Ten impenetrable particles of unequal masses

Point particles of masses 1, 6, 1, 2, 2, 6, 2, 1, 6 and 2 keep that order in a hard box of length 1. H = −Σ(1/mᵢ)∂ᵢ², and ψ vanishes at every contact, so this is a billiard in a 10-simplex. Bound its ground energy E, in units of π².

Bounds are rounded outwards (lower ones down, upper ones up). Percentages come from the printed bounds.

Equal masses m are free fermions with E = 385/m, and adding mass lowers E, so 385/6 ≤ E ≤ 385.

Let s₀, …, s₁₀ be the gaps. Their product φ is positive, and its local energy Hφ/φ, whose minimum is a lower bound (Barta), is 2/(s₀s₁) + 1/(3s₁s₂) + 2/(s₂s₃) + 1/(s₃s₄) + 1/(s₄s₅) + 1/(3s₅s₆) + 1/(s₆s₇) + 2/(s₇s₈) + 1/(3s₈s₉) + 1/(s₉s₁₀). Apply AM–GM with the weights (8, 1, 7, 3, 5, 2, 4, 7, 2, 6)/45. The resulting monomial is least at s = (8, 9, 8, 10, 8, 7, 6, 11, 9, 8, 6)/90, so π²E ≥ 8×45³/(6¹⁶·7²¹·8⁴⁴·9¹⁸·10¹⁵·11¹¹·12¹⁰)^(1/45), or E ≥ 127.3.

Dropping the kinetic energy of every (k + 1)-th particle turns it into a wall that may stand anywhere. A block between walls costs e/length², and by Hölder the blocks together cost at least (Σ∛e)³. Unequal blocks are triangles and tetrahedra, certified by finite elements. Their e and all cube roots are rounded down.

k | frozen particles | blocks' masses and e | cost
1 | 1, 3, 5, 7, 9 | (6) 1/6; (2) 1/2; (6) 1/6; (1) 1; (2) 1/2 | (0.550 + 0.793 + 0.550 + 1 + 0.793)³ ≥ 50.08
1 | 2, 4, 6, 8, 10 | (1) 1; (1) 1; (2) 1/2; (2) 1/2; (6) 1/6 | (1 + 1 + 0.793 + 0.793 + 0.550)³ ≥ 70.75
2 | 1, 4, 7, 10 | (6, 1) 2.475; (2, 6) 1.555; (1, 6) 2.475 | (1.352 + 1.158 + 1.352)³ ≥ 57.60
2 | 2, 5, 8 | (1) 1; (1, 2) 3.643; (6, 2) 1.555; (6, 2) 1.555 | (1 + 1.538 + 1.158 + 1.158)³ ≥ 114.3
2 | 3, 6, 9 | (1, 6) 2.475; (2, 2) 5/2; (2, 1) 3.643; (2) 1/2 | (1.352 + 1.357 + 1.538 + 0.793)³ ≥ 128.0
3 | 1, 5, 9 | (6, 1, 2) 6.729; (6, 2, 1) 6.832; (2) 1/2 | (1.887 + 1.897 + 0.793)³ ≥ 95.88
3 | 2, 6, 10 | (1) 1; (1, 2, 2) 9.163; (2, 1, 6) 6.729 | (1 + 2.092 + 1.887)³ ≥ 123.4
3 | 3, 7 | (1, 6) 2.475; (2, 2, 6) 5.063; (1, 6, 2) 7.398 | (1.352 + 1.717 + 1.948)³ ≥ 126.2
3 | 4, 8 | (1, 6, 1) 9.806; (2, 6, 2) 5.418; (6, 2) 1.555 | (2.140 + 1.756 + 1.158)³ ≥ 129.0

Each particle moves in k of its k + 1 rows, so E ≥ 50.08 + 70.75 ≥ 120.8, E ≥ (57.60 + 114.3 + 128.0)/2 ≥ 149.9 and E ≥ (95.88 + 123.4 + 126.2 + 129.0)/3 ≥ 158.1. From above, try Πsᵃ, with a power a for each gap.

gap | adjacent Σ1/m | a | Σ(1/m)/(2a − 1) | mean s
s₀ | 1 | 3/2 | 1/2 | 4/43 = 0.093
s₁ | 1 + 1/6 = 7/6 | 3/2 | 7/12 | 4/43 = 0.093
s₂ | 1/6 + 1 = 7/6 | 3/2 | 7/12 | 4/43 = 0.093
s₃ | 1 + 1/2 = 3/2 | 7/4 | 3/5 | 4.5/43 = 0.105
s₄ | 1/2 + 1/2 = 1 | 3/2 | 1/2 | 4/43 = 0.093
s₅ | 1/2 + 1/6 = 2/3 | 5/4 | 4/9 | 3.5/43 = 0.081
s₆ | 1/6 + 1/2 = 2/3 | 5/4 | 4/9 | 3.5/43 = 0.081
s₇ | 1/2 + 1 = 3/2 | 7/4 | 3/5 | 4.5/43 = 0.105
s₈ | 1 + 1/6 = 7/6 | 3/2 | 7/12 | 4/43 = 0.093
s₉ | 1/6 + 1/2 = 2/3 | 5/4 | 4/9 | 3.5/43 = 0.081
s₁₀ | 1/2 | 5/4 | 1/3 | 3.5/43 = 0.081

With Σ(2a + 1) = 43 and the fourth column's sum, Dirichlet's integral gives π²E ≤ 42×41×(337/60)/4. A polynomial factor improves on it:

degree | terms | E ≤ | excess over 158.1 | time
0 | 1 | 245.0 | 55% | 10 ms
1 | 11 | 243.7 | 54% | 9 ms
2 | 66 | 222.3 | 41% | 20 ms
3 | 286 | 217.2 | 37% | 0.2 s

So 158.1 ≤ E ≤ 217.2, where the lower bound is that of k = 3. The last trial state has the mean gaps (0.091, 0.095, 0.097, 0.107, 0.093, 0.081, 0.081, 0.106, 0.096, 0.080, 0.073).